A one-dimensional cluster A₃BC with contact forces

The real line holds three bosons A of mass 9, one particle B of mass 1 and one particle C of mass 1. H = Σpᵢ²/2mᵢ + Σgᵢⱼδ(xᵢ − xⱼ) over ten pairs (ħ = 1), where g(AA) = −3, g(AB) = 0, g(AC) = −1 and g(BC) = −3. Is A₃BC stable, and where is the bottom E of its spectrum?

Decimal bounds, including those on the margin of stability, are rounded outwards (lower ones down, upper ones up). Percentages come from the printed bounds.

A pair of reduced mass μ has the cusp exp(−κ|x|), with κ = −μg: κ(AA) = 3 × 9/2 = 27/2, κ(AB) = 0 × 9/10 = 0, κ(AC) = 1 × 9/10 = 9/10 and κ(BC) = 3 × 1/2 = 3/2. So A₂ is bound at −½ × 27/2 × 3 = −81/4, AC is bound at −½ × 9/10 × 1 = −9/20 and BC is bound at −½ × 3/2 × 3 = −9/4.

Hall–Post: the internal kinetic energy is the sum of the pairs' relative ones with weights (mᵢ + mⱼ)/29, and each weight divides that pair's energy. That gives E ≥ −3 × (81/4)/(18/29) − 3 × (9/20)/(10/29) − (9/4)/(2/29) = −26883/200 = −134.4150.

Barta: E is at least the least Hψ/ψ of any positive ψ. The product ψ of the ten cusps cancels every δ, and decays in each gap at the rate a = Σκ of the pairs spanning it. With vᵢ = −∂ᵢ ln ψ/mᵢ, the ten orderings up to reflection have
ordering | a | v | Hψ/ψ = −Σ½mv² | probability
AAABC | 279/10, 144/5, 27/10, 21/5 | −31/10, −1/10, 29/10, −3/2, 21/5 | −2277/25 | 0.1628
AAACB | 279/10, 144/5, 27/10, 3/2 | −31/10, −1/10, 29/10, 6/5, 3/2 | −4149/50 | 0.4559
AABAC | 279/10, 144/5, 303/10, 21/5 | −31/10, −1/10, −3/2, 29/10, 21/5 | −2277/25 | 0.0145
AABCA | 279/10, 144/5, 303/10, 279/10 | −31/10, −1/10, −3/2, 12/5, 31/10 | −4527/50 | 0.0022
AACAB | 279/10, 144/5, 147/5, 3/2 | −31/10, −1/10, −3/5, 31/10, 3/2 | −2196/25 | 0.0419
AACBA | 279/10, 144/5, 147/5, 279/10 | −31/10, −1/10, −3/5, 3/2, 31/10 | −2196/25 | 0.0023
ABAAC | 279/10, 147/5, 303/10, 21/5 | −31/10, −3/2, −1/10, 29/10, 21/5 | −2277/25 | 0.0142
ABACA | 279/10, 147/5, 303/10, 279/10 | −31/10, −3/2, −1/10, 12/5, 31/10 | −4527/50 | 0.0021
ACAAB | 279/10, 303/10, 147/5, 3/2 | −31/10, −12/5, 1/10, 31/10, 3/2 | −4527/50 | 0.0398
BAAAC | 3/2, 147/5, 303/10, 21/5 | −3/2, −31/10, −1/10, 29/10, 21/5 | −2277/25 | 0.2643
The least value, in AAABC, AABAC, ABAAC and BAAAC, proves E ≥ −2277/25 = −91.0800. The probabilities go as 1/Πa, and averaging with their unrounded values gives E ≤ −5931/68 ≤ −87.2205.

The v need not be a gradient. Squaring ∂ᵢ + mᵢvᵢ proves E ≥ −max Σ½mv² whenever the separation speeds of two neighbours, before and after their exchange, add up to at least −2g: 6 for AA, 0 for AB, 2 for AC and 6 for BC. The optimum rounds to this, with v reversed and negated in mirror images.
ordering | v | Σ½mv²
AAABC | −3.09, −0.09, 2.91, −1.22, 3.54 | 88.11935
AAACB | −3.19, −0.19, 2.81, 1.88, 3.12 | 88.12175
AABAC | −3.08, −0.08, −1.29, 2.84, 4.06 | 88.08665
AABCA | −3.07, −0.07, −1.54, 2.27, 3.05 | 88.0576
AACAB | −3.13, −0.13, 0.14, 3.07, 1.68 | 87.99515
AACBA | −3.11, −0.11, −0.49, 1.7, 3.09 | 88.1104
ABAAC | −3.05, −1.34, −0.13, 2.87, 4.05 | 88.1024
ABACA | −3.04, −1.59, −0.12, 2.26, 3.08 | 88.15865
ACAAB | −3.1, −1.67, 0.06, 3.06, 1.61 | 88.0879
BAAAC | −1.37, −3.08, −0.08, 2.92, 3.49 | 88.1149
In BAAAC, for instance, BA has −1.71 + 1.71 = 0 with ABAAC, AA has 2 × 3 = 6 and AC has 0.57 + 1.43 = 2 with BAACA. Hence E ≥ −88.15865.

For an upper bound, let the rate in a gap depend freely on the two groups that it separates: a = 28.2 for A–A₂BC, 2 for B–A₃C, 3.9 for C–A₃B, 29.4 for A₂–ABC, 29.5 for AB–A₂C, 30.1 for AC–A₂B and 3.5 for BC–A₃.
ordering | probability | v | Σ½mv² | contacts Σga
AAABC | 0.1879 | −47/15, −2/15, 259/90, −0.4, 3.9 | 89.21 | −84.6 − 88.2 − 11.7 = −184.5
AAACB | 0.3664 | −47/15, −2/15, 259/90, 1.5, 2 | 84.65 | −84.6 − 88.2 − 3.5 − 6 = −182.3
AABAC | 0.0218 | −47/15, −2/15, −0.7, 131/45, 3.9 | 90.25 | −84.6 − 3.9 = −88.5
AABCA | 0.0030 | −47/15, −2/15, −0.7, 1.9, 47/15 | 90.49 | −84.6 − 90.3 − 28.2 = −203.1
AACAB | 0.0435 | −47/15, −2/15, −0.1, 55/18, 2 | 88.28 | −84.6 − 29.4 − 29.5 = −143.5
AACBA | 0.0031 | −47/15, −2/15, −0.1, 1.3, 47/15 | 89.29 | −84.6 − 29.4 − 88.5 = −202.5
ABAAC | 0.0218 | −47/15, −1.3, −1/15, 131/45, 3.9 | 90.79 | −90.3 − 3.9 = −94.2
ABACA | 0.0030 | −47/15, −1.3, −1/15, 1.9, 47/15 | 91.03 | −30.1 − 28.2 = −58.3
ACAAB | 0.0425 | −47/15, −1.9, 1/15, 55/18, 2 | 90.02 | −28.2 − 30.1 − 88.5 = −146.8
BAAAC | 0.3070 | −2, −55/18, −1/15, 131/45, 3.9 | 89.77 | −88.5 − 90.3 − 3.9 = −182.7
The unrounded entries give E ≤ −87.6519, and sums of 3, 8 and 24 such functions, with identical particles told apart and then symmetrized, give −87.7170, −87.7697 and −87.7959 (3.7 s).

Against E ≤ −87.7959, relative gaps are 53% for Hall–Post, 3.7% for Barta and 0.36% for the unrounded v, whose bound is −88.1102 (30 ms). Uncertified, the optimum's multipliers (and the trial state) give probability 0.363 (0.335) to BAAAC, 0.267 (0.332) to AAACB and 0.235 (0.194) to AAABC, the trial state's three likeliest orderings, while ⟨δ⟩ is 18.04 (18.03) for AA, 1.19 (1.41) for AB, 2.78 (2.69) for AC and 1.83 (1.71) for BC.

The same bound on the fragments gives thresholds of at least −84.9742 for B + A₃C, −333/4 for BC + A₃, at least −81.0001 for C + A₃B, at least −24.8685 for A + A₂BC, at least −23.1974 for A₂ + ABC, at least −22.0248 for AB + A₂C and at least −20.7001 for AC + A₂B. So A₃BC is stable, by at least 2.8217, or about 3.2% of |E|.